Casimir bounds for Mn₉ as a 9-site fragment of the simple cubic lattice

All 9 sites are Mn²⁺ (s = 5/2). H = Σ J Sᵢ·Sⱼ over 11 bonds (model values, cm⁻¹):
J = 4 on 1–2, 3–4, 5–7, 5–8, 7–9, 8–9
J = 2 on 1–5, 2–6, 3–5, 4–6, 5–6
Bound E₀, the lowest of its 1.0×10⁷ energies, by splitting H into solvable pieces.

Bounds are rounded outwards (lower ones down, upper ones up). Gaps, the slack and its shares come from the printed numbers.

If H is a sum of pieces, E₀ is at least the sum of their lowest eigenvalues. S(A) sums the spins on the sites A, so S(A)² = Σ s(s+1) + 2Σ Sᵢ·Sⱼ. Two such spins of sizes a and b, coupled to c (written a ⊗ b → c), have S(A)·S(B) = [c(c+1) − a(a+1) − b(b+1)]/2. Images are under the 4 symmetries generated by (1 3)(2 4) and (7 8).

Minimizing each bond, E₀ ≥ −6×4×(5/2)×(5/2 + 1) − 5×2×(5/2)×(5/2 + 1) = −297.5. That would need S₅·S(1,3,6,7,8) = −5×8.75 = −43.75, below its minimum −33.75.

A star is a site with some of its neighbours. A linear program shares the couplings among stars:
  2 S₅·S(1,3,6,7,8) ≥ −2×(5/2)×(25/2 + 1) = −67.5
  2 S₂·S(1,6) ≥ −2×(5/2)×(5 + 1) = −30; likewise S₄·S(3,6)
  2 S₅·S(7,8) ≥ −2×(5/2)×(5 + 1) = −30
  4 S₉·S(7,8) ≥ −4×(5/2)×(5 + 1) = −60
  2 S₁·S₂ ≥ −2×(5/2)×(5/2 + 1) = −17.5; likewise S₃·S₄
Pairs in several pieces get their full J: 2×2 = 4 on 1–2, 5–7 (and pairs equivalent by symmetry). So E₀ ≥ −67.5 − 2×30 − 30 − 60 − 2×17.5 = −252.5. Bicliques such as S(1,6)·S(2,5) gain nothing.

Any state's mean energy bounds E₀ from above. A collinear state with 2, 4, 5, 9 down satisfies every bond and gives −6×25 − 5×12.5 = −212.5. In a coupled state Sᵢ acts as gᵢS(A) (projection theorem), with g = 1 at first. Joining A to B adds the energy K times the product S(A)·S(B), where K = Σ J gᵢgⱼ over the bonds between them:
  Align S(3,6) to 5: g = 1/2.
  Align S(7,8) to 5: g = 1/2.
  S(3,6) with S₄, 5 ⊗ 5/2 → 5/2: product (8.75 − 30 − 8.75)/2 = −15, K = 4×(1/2) + 2×(1/2) = 3, energy −45; g scales by (30 − 15)/8.75 = 12/7 and −5/7.
  S₁ with S(3,4,6), 5/2 ⊗ 5/2 → 5: product (30 − 8.75 − 8.75)/2 = 6.25, K = 0, energy 0; g scales by 1/2 and 1/2.
  S(1,3,4,6) with S₂, 5 ⊗ 5/2 → 5/2: product (8.75 − 30 − 8.75)/2 = −15, K = 4×(1/2) + 2×(3/7) = 20/7, energy −300/7; g scales by (30 − 15)/8.75 = 12/7 and −5/7.
  S(7,8) with S₉, 5 ⊗ 5/2 → 5/2: product (8.75 − 30 − 8.75)/2 = −15, K = 2×4×(1/2) = 4, energy −60; g scales by (30 − 15)/8.75 = 12/7 and −5/7.
  S(1,2,3,4,6) with S(7,8,9), 5/2 ⊗ 5/2 → 5: product (30 − 8.75 − 8.75)/2 = 6.25, K = 0, energy 0; g scales by 1/2 and 1/2.
  S(1,2,3,4,6,7,8,9) with S₅, 5 ⊗ 5/2 → 5/2: product (8.75 − 30 − 8.75)/2 = −15, K = 2×(3/7) + 2×2×(18/49) + 2×4×(3/7) = 282/49, energy −4230/49.
So E₀ ≤ −45 − 300/7 − 60 − 4230/49 = −11475/49, with S = 5/2.

method | certified E₀ | relative gap to −240.97
11 bonds | ≥ −297.50 | 23%
+ 37 stars | ≥ −252.50 | 4.8%
+ 3 bicliques | ≥ −252.50 | 4.8%
+ mixtures of S(A)², S(B)², S(A)·S(B) (0.2 s) | ≥ −252.50 | 4.8%
SDP, ⟨O†O⟩ ≥ 0 for O linear in the spins (19 moments, <0.1 s) | ≥ −297.51 | 23%
SDP, O quadratic (282 moments, 0.1 s) | ≥ −241.27 | 0.12%
collinear | ≤ −212.50 | 12%
coupled | ≤ −234.18 | 2.8%
matrix-product state (80 multiplets kept, S = 5/2, 1 s) | ≤ −240.97 | 0

Uncertified ⟨Sᵢ·Sⱼ⟩, averaged over images, in the matrix-product state (coupled state in brackets): −7.81 (−7.50) on 1–2, −6.06 (−5.97) on 1–5, −6.75 (−6.96) on 2–6, −6.33 (−5.51) on 5–6, −6.93 (−6.43) on 5–7, −7.40 (−7.50) on 7–9. The last split's slack, −240.97 + 252.5 = 11.53, divides among its pieces by how far their means in that state (from unrounded correlations) exceed their minima:
piece | mean | minimum | share with images
2 S₁·S₂ | −15.62 | −17.5 | 33%
2 S₅·S(1,3,6,7,8) | −64.6 | −67.5 | 25%
2 S₅·S(7,8) | −27.7 | −30 | 20%
2 S₂·S(1,6) | −29.12 | −30 | 15%
4 S₉·S(7,8) | −59.18 | −60 | 7%